Bose–Bose mixture on the diamond lattice at filling 1/4 + 1/4

Each site of the infinite diamond lattice holds any number of bosons a and b, with n = n_a + n_b. A site has 4 neighbours.
H = −Σ_⟨ij⟩ K_ij + Σ u_i, with K_ij = a_i†a_j + b_i†b_j + h.c. and u = (3/2)n_a(n_a − 1) + 3n_b(n_b − 1) + ¾n_a n_b.
Bound e, the lowest energy per site at mean density ⟨n_a⟩ = 1/4 and ⟨n_b⟩ = 1/4.

Bounds and percentage ranges are rounded outwards (lower ends down, upper ends up), and the tail's coefficients down. Gaps and other percentages come from the printed numbers.

Anderson's bound writes H as a sum of overlapping cluster Hamiltonians h, each at least its lowest level. A chemical potential handles the density: replacing u by v = u + 4n shifts e by 2. Each h conserves N = Σ n, so small N can be diagonalized (levels at or near the minimum are rounded down, to certified floors). For the tail of large N, h is bounded by a sum of one-site floors, since ±K_ij ≤ n_i + n_j, and minimizing over the composition gives u ≥ 1.1625n² − (3/2)n_a − 3n_b. Of the coefficients of n_a and n_b, the lower is used for n.
A bond has h = −K₁₂ + ¼(v₁ + v₂). On |a, b⟩, |ab, 0⟩ (symmetrized) it is [2, −2; −2, 35/16]. For N = 0…4 the lowest levels, with their (N_a, N_b), are 0, −0.0001 (1, 0), 0.092 (1, 1), 0.524 (2, 1), 1.315 (3, 1). For whole n the floor is 0.29062n² − 0.75n ≥ 0.7n − 1.73752 on each end, so h ≥ 0.7N − 3.47504, which is at least 0.0249 from N = 5 on. So e ≥ −2 + 2 × (−0.0001) ≥ −2.001.

For the star of bonds around a site, let h be 0.41u + 1.79n_a + 1.69n_b at the centre, plus the mean of 0.59u + 1.6n_a + 1.41n_b − 2K over its 4 neighbours. For N = 0…5 the lowest levels, with their (N_a, N_b), are 0, −0.182 (0, 1), −0.2752 (1, 1), −0.2751 (1, 2), −0.249 (2, 2), −0.131 (3, 2), and none is below 0.063 from there to N = 16. For whole n the floor is 0.47662n² − 1.54n ≥ 0.62n − 2.41352 on the centre and 0.17146n² − 0.59n ≥ 0.62n − 2.09664 on each of 4 tips, so h ≥ 0.62N − 10.801, which is at least −0.261 from N = 17 on. The stars add up to H with u replaced by u + 3.39n_a + 3.1n_b, so e ≥ −1.6225 − 0.2752 ≥ −1.898.

Trial states bound e from above. The best Gutzwiller product of one-site states that was found has probabilities P(0), P(1), … ≈ 0.578, 0.351, 0.066, 0.005, <0.001, … with |⟨a⟩| = 0.50 and |⟨b⟩| = 0.49. From its unrounded amplitudes, on-site energy 0.1603 and hopping −1.93527 give e ≤ −1.774. Products of clusters of 2 sites, holding 1/4 of the bonds, give −1.778. Those of 3 sites, holding 1/3 of the bonds, give −1.779.

In the table, a cluster's bonds first have equal weights within a class, each with its share of its ends. Then each u, n_a, n_b and bond gets its own weight. The chemical potential is optimized for every entry. Sectors up to the listed N are certified one by one, on symmetric states, which hold the lowest level by Perron–Frobenius. An asterisk means that the tail's floor is reached, so a higher N could do better. Gaps from the reweighted bounds to −1.779 are relative to T = 1.93, the size of the hopping energy in the cluster product.
clusters | sites | N ≤ | states in the largest sector | e ≥ (equal) | e ≥ (reweighted) | gap | seconds
bonds | 2 | 18 | 50 | −2.001 | −2.001 | 12% | 0.7
pairs of adjacent bonds | 3 | 8 | 117 | −1.961 | −1.961 | 9.4% | 0.7
stars | 5 | 16 | 12604 | −1.907* | −1.898* | 6.2% | 20

For the stars, leaving the weights of n or of u unoptimized gives −1.902 or −1.906. With all weights free, also making equivalent sites agree on every P(n) up to n = 4 gives −1.897. Thus −1.897 ≤ e ≤ −1.779, and the Gutzwiller bound is too high by 0.25% to 6.4% of T.

With the hopping scaled by s, using reweighted pairs of adjacent bonds:
s | e ≥ | Gutzwiller e ≤
1/4 | −0.466 | −0.373
1/2 | −0.963 | −0.823
3/4 | −1.461 | −1.294
5/4 | −2.460 | −2.261
3/2 | −2.960 | −2.750
2 | −3.960 | −3.735
As e is concave in s, the true hopping energy at s = 1 is at least (−3.96 + 1.779)/1 = −2.181 and at most (−1.779 + 0.466)/0.75 < −1.750.